Partition function of an Ising spin glass on a bipyramid over a 10-gon

Spins σ = ±1 on sites a to l have H = −ΣJσσ′ over 30 bonds.
J = 1: ab, ac, ad, ae, ag, ah, ai, bc, cl, el, fg, fl, gh, ij, jk, jl
J = −1: af, aj, ak, bk, bl, cd, de, dl, ef, gl, hi, hl, il, kl
Bound ln Z at kT = 1.

Bounds are rounded outwards (lower ones down, upper ones up), and the gaps between them come from the printed numbers.

As a trial state, keep only the tree ab, af, ah, aj, ak, bc, de, dl, gh, gl, il. Correlations multiply along it, with t = tanh(1) = 0.7616, so the other bonds' J⟨σσ⟩ are: ac via b, t²; ad via hgl, t⁴; ae via hgld, −t⁵; ag via h, t²; ai via hgl, t⁴; bk via a, t²; bl via ahg, t⁴; cd via bahgl, −t⁶; cl via bahg, −t⁵; ef via dlgha, −t⁶; el via d, t²; fg via ah, −t³; fl via ahg, t⁴; hi via gl, −t³; hl via g, t²; ij via lgha, −t⁵; jk via a, t²; jl via ahg, t⁴; kl via ahg, −t⁴. Gibbs–Bogoliubov adds (6t² − 2t³ + 4t⁴ − 3t⁵ − 2t⁶)/T to 12 ln 2 + 11 ln cosh(1), so ln Z ≥ 15.872. Retuning the tree's correlations gives 17.012, with il moving most, to −0.01.

If a random tree contains each bond with probability ρ, then H is the mean of tree models with couplings J/ρ, and convexity bounds ln Z from above. With the three trees
ad, ag, ak, bl, cd, de, el, fl, hl, ij, jk
ab, ad, ae, af, ah, ai, bk, cl, gh, il, jl
ac, aj, bc, dl, ef, fg, gl, hi, hl, jk, kl
equally likely, ln Z ≤ 12 ln 2 + 9 ln cosh(3) + 2 ln cosh(3/2) ≤ 30.813. Over all 2,620,860 spanning trees, ρ is the effective resistance: about 0.34 on ab, ac, ad, ae, af, ag, ah, ai, aj, ak, bl, cl, dl, el, fl, gl, hl, il, jl, kl; 265/627 on bc, bk, cd, de, ef, fg, gh, hi, ij, jk. The unrounded values give 30.749.

Any n sites can hold Σρ ≤ n − 1, and within that limit the best ρ evens out |J|/ρ. The densest part is the whole graph, with Σ|J| = 30 for eleven tree bonds. So ln Z ≤ 12 ln 2 + 11 ln cosh(30/11) ≤ 30.741, whatever the signs.

Splitting Z by the relative signs of some spins merges them into one, which feels the sum of their fields. Each line bounds one branch's ln Z with its own best ρ, after any constant ΣJσσ′/T among the merged spins.
a = l: field 2c + 2e − 2k; 11 ln 2 + 5 ln cosh(2) + 5 ln cosh(6/5) ≤ 17.2181
a = −l: field 2b + 2d − 2f + 2g + 2h + 2i − 2j; 11 ln 2 + 5 ln cosh(14/5) + 5 ln cosh(2) ≤ 24.8024
a = l = i: field 2c + 2e − h + j − 2k; 10 ln 2 + 6 ln cosh(2) + 3 ln cosh(4/3) ≤ 17.0036
a = l = −i: field 2c + 2e + h − j − 2k; 10 ln 2 + 6 ln cosh(2) + 3 ln cosh(4/3) ≤ 17.0036
a = −l = i: field 2b + 2d − 2f + 2g + h − j; 2 + 10 ln 2 + 2 ln cosh(5/2) + 5 ln cosh(2) + 2 ln cosh(3/2) ≤ 20.8946
a = −l = −i: field 2b + 2d − 2f + 2g + 3h − 3j; −2 + 10 ln 2 + 4 ln cosh(3) + 5 ln cosh(2) ≤ 20.7938
a = l = i = g: field 2c + 2e + f + j − 2k; 9 ln 2 + 7 ln cosh(2) ≤ 15.5134
a = l = i = −g: field 2c + 2e − f − 2h + j − 2k; 9 ln 2 + 8 ln cosh(2) ≤ 16.8384
a = l = −i = g: field 2c + 2e + f + 2h − j − 2k; 9 ln 2 + 8 ln cosh(2) ≤ 16.8384
a = l = −i = −g: field 2c + 2e − f − j − 2k; 9 ln 2 + 7 ln cosh(2) ≤ 15.5134
a = −l = i = g: field 2b + 2d − f + 2h − j; 4 + 9 ln 2 + 4 ln cosh(2) + 4 ln cosh(3/2) ≤ 18.9601
a = −l = i = −g: field 2b + 2d − 3f − j; 9 ln 2 + ln cosh(3) + 4 ln cosh(2) + 2 ln cosh(3/2) ≤ 15.5586
a = −l = −i = g: field 2b + 2d − f + 4h − 3j; 9 ln 2 + ln cosh(4) + ln cosh(3) + 4 ln cosh(2) + 2 ln cosh(3/2) ≤ 18.8658
a = −l = −i = −g: field 2b + 2d − 3f + 2h − 3j; −4 + 9 ln 2 + 2 ln cosh(3) + 6 ln cosh(2) ≤ 14.8070
The table sums Z over these branches and those of further splits, giving each its own retuned tree for the lower bound. The spins are picked greedily for the upper bound, in an untimed search. Gaps are relative to ln Z − 12 ln 2, which by enumeration is 9.475.
spins merged | ln Z ≥ | ln Z ≤ | gap | time
al | 17.381 | 24.803 | 78% | 0.1 s
ali | 17.449 | 21.560 | 43% | 0.2 s
alig | 17.536 | 19.777 | 24% | 0.3 s
aligc | 17.591 | 18.808 | 13% | 0.5 s
aligce | 17.777 | 18.079 | 3.2% | 0.7 s
aligcek | 17.792 | 17.793 | 0.011% | 0.1 s

Of 20 rings of 3 bonds, 12 are frustrated; of 65 rings of 4 bonds, 31 are frustrated. Enumeration gives the levels −14 (×40), −10 (×226), −6 (×670), −2 (×1146), … and ln Z = 17.793. Bethe's choice ρ = 1 gives 21.331, which the bounds already show to be too high. At other temperatures, without branching, ln Z is bounded as follows.
T | tree ≥ | exact | reweighted ≤
4 | 8.78 | 9.19 | 10.70
2 | 10.71 | 11.46 | 16.39
1/2 | 30.79 | 31.69 | 60.70
1/4 | 58.77 | 59.69 | 120.70